Hydrogen in a spherical cavity with a harmonic potential: Temple and Lehmann bounds

In atomic units, H = −½∇² − 1/r + 0.005r² acts in the 3D continuum region r < 5, with ψ = 0 at r = 5. Enclose E, the lowest level with ℓ = 1. Levels are counted within that sector.

Bounds, including intermediate ones, are rounded outwards (lower ones down, upper ones up). Gaps and percentages come from the printed numbers.

If E < ρ ≤ E₂, the second level, then (H − E)(H − ρ) ≥ 0. That gives Temple's E ≥ ⟨H⟩ − variance/(ρ − ⟨H⟩) whenever ⟨H⟩ < ρ. The term 0.005r² is at least 0. Removing the wall at r = 5 lowers every level, to the Coulomb level n = 1 + 2 = 3, so E₂ ≥ −1²/(2·3²) ≥ −0.05556. A share 0.32 of the kinetic energy holds −1/r above its level n = 2, −0.125/0.32. The other 0.68 sees the empty cavity, whose second level exceeds 1.193, so E₂ ≥ 0.68·1.193 − 0.125/0.32 ≥ 0.4206. The tangent 1/r ≤ (27/32)/r² + 8/27 turns the empty cavity's Bessel order 3/2 into 3/4. That function's second positive zero exceeds 6.652, so E₂ ≥ 6.652²/50 − 8/27 ≥ 0.5886. Rounding down, take ρ = 0.58.

Put r = 5x and write the radial function as r f(x). On 0 < x < 1,
  Hf = [−4x f″ − 16f′ − (40 − 25x³)f]/(200x).
The measure is x⁴ dx, and f needs f(1) = 0. The first three basis functions are
  f₁ = 1 − x,  Hf₁ = −(3/25)/x + 1/5 + (1/8)x² − (1/8)x³
  f₂ = x − x²,  Hf₂ = −(2/25)/x + (1/5)x + (1/8)x³ − (1/8)x⁴
  f₃ = x² − x³,  Hf₃ = −1/5 + (4/25)x + (1/5)x² + (1/8)x⁴ − (1/8)x⁵
i, j | ⟨fᵢ, fⱼ⟩ | ⟨fᵢ, Hfⱼ⟩ | ⟨Hfᵢ, Hfⱼ⟩
1, 1 | 1/105 | 293/252000 | 28001/27720000
1, 2 | 1/168 | 559/504000 | 141797/110880000
2, 2 | 1/252 | 401/346500 | 1199453/720720000
1, 3 | 1/252 | 67/69300 | 1686967/1201200000
2, 3 | 1/360 | 589/554400 | 1938799/1029600000
3, 3 | 1/495 | 3671/3603600 | 794473/360360000

Alone, f₁ has ⟨H⟩ = 293/2400 ≈ 0.122 and variance 0.09116. Subtracting 0.09116/0.458 ≈ 0.199 gives E ≥ −0.077.
The 2×2 secular equation 1320000ε² − 1358960ε + 64497 = 0 has roots 0.049877 and 0.97964 (rounded up), so E ≤ 0.049877. Lehmann's vector, which maximizes the Temple bound, is near
  f = 3f₁ − 2f₂ = 3 − 5x + 2x²,
  Hf = −(1/5)/x + 3/5 − (2/5)x + (3/8)x² − (5/8)x³ + (1/4)x⁴,
with ⟨H⟩ = 989/16720 ≈ 0.05915 and variance 0.009838. Subtracting 0.009838/0.5209 ≈ 0.01889 gives E ≥ 0.0402.
The 3×3 secular equation ε³ − 3.29991ε² + 2.03424ε − 0.0859105 ≈ 0 has roots 0.045552, 0.75442 and 2.5000 (rounded up), so E ≤ 0.045552. Lehmann's vector is near
  f = 24f₁ − 33f₂ + 13f₃ = 24 − 57x + 46x² − 13x³,
  Hf = −(6/25)/x + 11/5 − (113/25)x + (28/5)x² − (57/8)x³ + (23/4)x⁴ − (13/8)x⁵,
with ⟨H⟩ = 25673/563300 ≈ 0.045576 and variance 1.334e-4. Subtracting 1.334e-4/0.5344 ≈ 0.000250 gives E ≥ 0.045326.

More polynomials close the gap, which is given relative to Δ = E₂ − E ≈ 0.706:
functions | Ritz upper | Temple with Ritz's vector | Lehmann lower | gap/Δ | seconds
1 | 0.13 | −0.08 | −0.08 | 0.30 | 0.001
2 | 0.0499 | 0.0235 | 0.0410 | 0.013 | 0.002
3 | 0.04556 | 0.04514 | 0.04535 | 3.0e-4 | 0.003
4 | 0.0455264 | 0.0455215 | 0.0455239 | 3.5e-6 | 0.005
6 | 0.045526114 | 0.045526066 | 0.045526088 | 3.7e-8 | 0.007

The lower bound that each floor gives, with three functions (the last is min Hψ/ψ for a polynomial with one node):
floor | ρ | Lehmann
free atom | −0.05556 | no bound
shared kinetic energy | 0.4206 | 0.045261
inverse-square tangent | 0.5886 | 0.045358
local energy | 0.751 | 0.045411
At ρ = 0.58, raising the lower bound from 0.04535 to 0.045526088 closes 84% of the 3-function gap.

The sector's lowest level of H + gr² is concave in g, with slope ⟨r²⟩. Local-energy bounds put it above 0.052947 at g = 0.001, above 0.038050 at g = −0.001 and below 0.045527 at g = 0. The two chords give 7.420 ≤ ⟨r²⟩ ≤ 7.477.